Ground-state bootstrap of two coupled Kerr oscillators with one-photon driving

Bosonic modes a and b have, with no cut-off on the number of quanta,
  H = a†²a² − 3a†a + b†²b² + b†b + 0.5(b† + b) − 2(a†b† + ab) − 0.5(a†b†a + a†ab).
Bound its lowest eigenvalue E₀ on both sides.

Bounds, including derived ones, are rounded outwards (lower ones down, upper ones up). Widths and growth factors come from the printed numbers.

Means are taken in a ground state, averaged over complex conjugation, so they are real. The equations of motion are
  [a, H] = 2a†a² − 0.5b†a − 0.5ab − 3a − 2b†
  [b, H] = 2b†b² − 0.5a†a − 2a† + b + 0.5
Stationarity, ⟨[O, H]⟩ = 0, gives
  O = a: 2⟨a†a²⟩ − 0.5⟨ab⟩ − 0.5⟨b†a⟩ − 3⟨a⟩ − 2⟨b⟩ = 0
  O = b: 2⟨b†b²⟩ − 0.5⟨a†a⟩ − 2⟨a⟩ + ⟨b⟩ + 0.5 = 0
  O = a²: 4⟨a†a³⟩ − ⟨a²b⟩ − ⟨b†a²⟩ − 4⟨a²⟩ − 4⟨b†a⟩ = 0
  O = a†b: −2⟨a†b†a²⟩ + 2⟨b†²ab⟩ − 0.5⟨a†a²⟩ + 0.5⟨b†ab⟩ + 0.5⟨b†²a⟩ − 2⟨a²⟩ + 4⟨b†a⟩ + 2⟨b²⟩ + 0.5⟨a⟩ = 0
  O = ab: 2⟨a†a²b⟩ + 2⟨b†ab²⟩ − 0.5⟨a†a²⟩ − 0.5⟨ab²⟩ − 0.5⟨b†ab⟩ − 2⟨a†a⟩ − 2⟨ab⟩ − 2⟨b†b⟩ − 2 = 0
No operator lowers the ground energy, so ⟨O†[H, O]⟩ ≥ 0:
  O = a: −2⟨a†²a²⟩ + ⟨a†ab⟩ + 3⟨a†a⟩ + 2⟨ab⟩ ≥ 0
  O = a†: 2⟨a†²a²⟩ − ⟨a†ab⟩ + ⟨a†a⟩ − 2⟨ab⟩ − ⟨b⟩ − 3 ≥ 0
  O = b: −2⟨b†²b²⟩ + 0.5⟨a†ab⟩ + 2⟨ab⟩ − ⟨b†b⟩ − 0.5⟨b⟩ ≥ 0
  O = b†: 2⟨b†²b²⟩ − 0.5⟨a†ab⟩ − 2⟨ab⟩ + 5⟨b†b⟩ + 0.5⟨b⟩ + 1 ≥ 0
  O = a†a: 2⟨ab⟩ ≥ 0
  O = a†b: 2⟨a†²b†a²b⟩ − 2⟨a†b†²ab²⟩ + 0.5⟨a†²a²b⟩ − ⟨a†b†ab²⟩ + 2⟨a†a²b⟩ − 2⟨b†ab²⟩ − 2⟨b†²b²⟩ + 0.5⟨a†ab⟩ − ⟨b†b²⟩ + 4⟨ab⟩ − 4⟨b†b⟩ − 0.5⟨b⟩ ≥ 0

For a short certificate, H equals −11.5 + v†Gv, where the positive pivots of G's Gaussian elimination show that it is a sum of squares:
  v = (b†b, a†a, b, a, b†, a†, 1), G = [1, 0, 0.5749, 0.4248, −0.5749, −0.4248, −1.605; 0, 1, −0.1607, 0.1761, −0.3393, −0.1761, −2.679; 0.5749, −0.1607, 2.7094, −0.1386, 0, −1.635, −0.728; 0.4248, 0.1761, −0.1386, 0.287, −0.365, 0, −1.119; −0.5749, −0.3393, 0, −0.365, 0.5006, 0.1386, 1.8029; −0.4248, −0.1761, −1.635, 0, 0.1386, 1.071, 1.2951; −1.605, −2.679, −0.728, −1.119, 1.8029, 1.2951, 9.9284], pivots ≈ 1.0, 1.0, 2.4, 0.022, 0.0055, 0.0033, 0.15
So E₀ ≥ −11.5.

By themselves, squares O†O with O above degree 2 add nothing, since their leading terms can't cancel. They count in the rows that impose both ⟨O†O⟩ ≥ 0 and ⟨O†[H, O]⟩ ≥ 0. The table has the least and greatest ⟨H⟩ that the constraints allow, for all O up to a degree, from exactly checked semidefinite duals. The width between them is relative to 2.97, the best upper bound's gain over the best coherent state, whose energy is about −7.257.

constraints | free moments | lower | upper | width | seconds
squares only | 37 | −10.244 | none | — | 0.05
both, degree 2 | 52 | −10.243 | −5.56 | 1.6 | 0.1
both, degree 3 | 121 | −10.2246 | −10.154 | 0.024 | 2
both, degree 4 | 229 | −10.223286 | −10.22301 | 9.3×10⁻⁵ | 24

A trial state with 30 oscillator states a mode gives E₀ ≤ −10.223219. With constraints left out at degree 3, each bound's distance from the opposite end of the best interval, [−10.223286, −10.223219], grows by the factor in brackets:

restriction | lower | upper
O above degree 2 only annihilates | −10.239 (×11) | −7.55 (×39)
O above degree 2 has at most one creation operator | −10.2307 (×5.4) | −8.73 (×22)
no O above degree 2 mixes modes | −10.2324 (×6.6) | −8.30 (×28)
⟨O†[H, O]⟩ ≥ 0 only to degree 2, stationarity kept | −10.2265 (×2.4) | −8.80 (×21)
⟨O†O⟩ only to degree 2 | −10.237 (×10) | −9.92 (×4.4)

With ⟨H⟩ at most the trial state's energy, the constraints bound other means, beside uncertified values.

mean of | certified at degree 3 | an optimum with squares only
a†a | [3.1528, 3.1587] | 3.16
b†b | [1.5278, 1.5315] | 1.54
a†²a² | [7.724, 7.753] | 7.71
a† + a | [2.934, 2.948] | 2.93
a†² + a² | [2.733, 2.745] | 2.67
a†b + b†a | [2.3822, 2.3911] | 2.34
a†b† + ab | [4.6160, 4.6211] | 4.62
a†b†ab | [5.482, 5.495] | 5.49

The best coherent state, rounded to a = 1.7 and b = 1.2, gives E₀ ≤ −7.232. On the Fock states |2, 0⟩, |2, 1⟩, |3, 1⟩, |3, 2⟩, |4, 2⟩,
  H = [−4, −0.5, −2√3, 0, 0; −0.5, −3, 0, −2√6, 0; −2√3, 0, −2, −√2, −4√2; 0, −2√6, −√2, 1, 0; 0, 0, −4√2, 0, 4],
and the vector (0.88, 0.46, 1, 0.4, 0.46) gives E₀ ≤ −8.2. The ratio ⟨a†²a²⟩/⟨a†a⟩² is in [0.7741, 0.7800], so the number distribution is narrower than Poisson's. The covariance of a†a and b†b is positive, in [0.644, 0.679].